Is AgF₂⁻ linear or bent?

Let ρ be the departure of the F–Ag–F angle of AgF₂⁻ from 180°, in radians, and model the bend as motion in a whole plane with radius ρ. In cm⁻¹,

H = −0.58∇² + V, V = 7657ρ² − 2794ρ⁴ + 903ρ⁶.

V was fitted to MP2/def2-TZVPPD energies along a relaxed scan to ρ = 0.8 (rms error 1 cm⁻¹), and K = 0.58 comes from the mass-weighted length of that path's inner part; the rounded numbers define H. Its levels E(n, ℓ) have n radial nodes and angular momentum ℓ. Bound γ = 1 − 4[E(0,1) − E(0,0)]/[E(1,0) − E(0,0)], which is −1 for a harmonic linear molecule and +1 for a rigidly bent one. All claims are about this model, not about experiment.

Bounds, including derived ones, are rounded outwards (lower ones down, upper ones up). Slacks come from the printed numbers.

V is lowest at 180°, with harmonic quantum 2√(0.58·7657) = 133.3. Put t = ρ². The uncertainty relation in sector ℓ is ⟨−∇²⟩⟨t⟩ ≥ (ℓ + 1)², so a line under V(t) gives a bound. V exceeds its tangent at t = b by (−2794 + 1806b + 903t)(t − b)², which is nonnegative only for b ≥ 1.54. For ℓ = 0, b = 1.5471 gives −0.15 + 2√(0.58·5495.8466), so E(0,0) ≥ 112. For ℓ = 1, b = 1.5471 gives −0.15 + 4√(0.58·5495.8466), so E(0,1) ≥ 225. For ℓ = 2, b = 1.5471 gives −0.15 + 6√(0.58·5495.8466), so E(0,2) ≥ 338.

From above, the radial function ρ^p exp(−kt) has ⟨tʲ⟩ = (p + 1)…(p + j)/(2k)ʲ and kinetic energy 2Kk(1 + ℓ²/p), or 2Kk at ℓ = 0. For ℓ = 0, p = 0 and k = 57.1 give kinetic energy 66.23600 and ⟨V⟩ = 67.04904 − 0.42847 + 0.00364, so E(0,0) ≤ 132.8603. For ℓ = 1, p = 1 and k = 56.9 give kinetic energy 132.00800 and ⟨V⟩ = 134.56942 − 1.29447 + 0.01471, so E(0,1) ≤ 265.2977. For ℓ = 2, p = 2 and k = 56.7 give kinetic energy 197.31600 and ⟨V⟩ = 202.56614 − 2.60724 + 0.03715, so E(0,2) ≤ 397.3121.

Barta's bound, the least local energy Hψ/ψ of a nodeless radial function, can follow the shape of V. The function exp(−44.2t)(1 + 1.42t)^(−9.2) has local energy

(132.852 + 340.561t + 2481.94t² − 731.607t³ − 3069.3t⁴ + 1820.81t⁵)/(1 + 1.42t)²,

which dips to 132.703 at t = 0.0082 and 138.671 at t = 1.2. The table gives its minimum, checked by Sturm's theorem, and each bound's slack, which is its distance to the opposite bound in the last row of the final table, relative to the zero-point energy 132.9.

ℓ | Barta's function | bound | slack | slack of the tangent | slack from above
0 | exp(−44.2t)(1 + 1.42t)^(−9.2) | 132.70 | 0.12% | 16% | 0.00033%
1 | ρ exp(−31.657t)(1 + 0.432t)^(−59) | 265.15 | 0.11% | 30% | 0.00079%
2 | ρ² exp(−36.36t)(1 + 0.576t)^(−36) | 397.219 | 0.068% | 45% | 0.0016%

E(1,0) has a node, so Barta's bound does not reach it. Write V = −244.736 + 5651.24ρ² + (95.6 + 903ρ²)(ρ² − 1.6)², and replace the square of R = ρ² − 1.6 by RPR ≤ R², where P projects on N states of the oscillator in front (and likewise for ρR, with ρ times those states), as Bazley and Fox do. That lowers every level and leaves a finite matrix. With Ritz values from above, in N + 2 states:

N | E(0,0) | E(0,1) | E(0,2) | E(1,0) | γ | time
1 | [105, 133] | [218, 266] | [331, 398] | [149, 398] | [−40, 0] | 10 ms
2 | [132.828, 132.860] | [265.19, 265.30] | [397.09, 397.32] | [343, 397] | [−1.53, −1.00] | 10 ms
3 | [132.85964, 132.85987] | [265.29579, 265.29666] | [397.3079, 397.3101] | [396.61, 396.89] | [−1.0086, −1.0063] | 10 ms
4 | [132.85986, 132.85987] | [265.29664, 265.29666] | [397.31000, 397.31003] | [396.8856, 396.8887] | [−1.00643, −1.00639] | 10 ms
5 | [132.85986, 132.85987] | [265.29665, 265.29666] | [397.31002, 397.31003] | [396.88860, 396.88865] | [−1.00640, −1.00639] | 10 ms

So in this model AgF₂⁻ is close to the linear limit. E(1,0) − E(0,2), which is zero for an oscillator, lies in [−0.42143, −0.42137].

Gaps and ratios use the printed bounds unless stated. Intermediate decimals and uncertified values are each rounded from full precision. The verdict uses the row N = 5.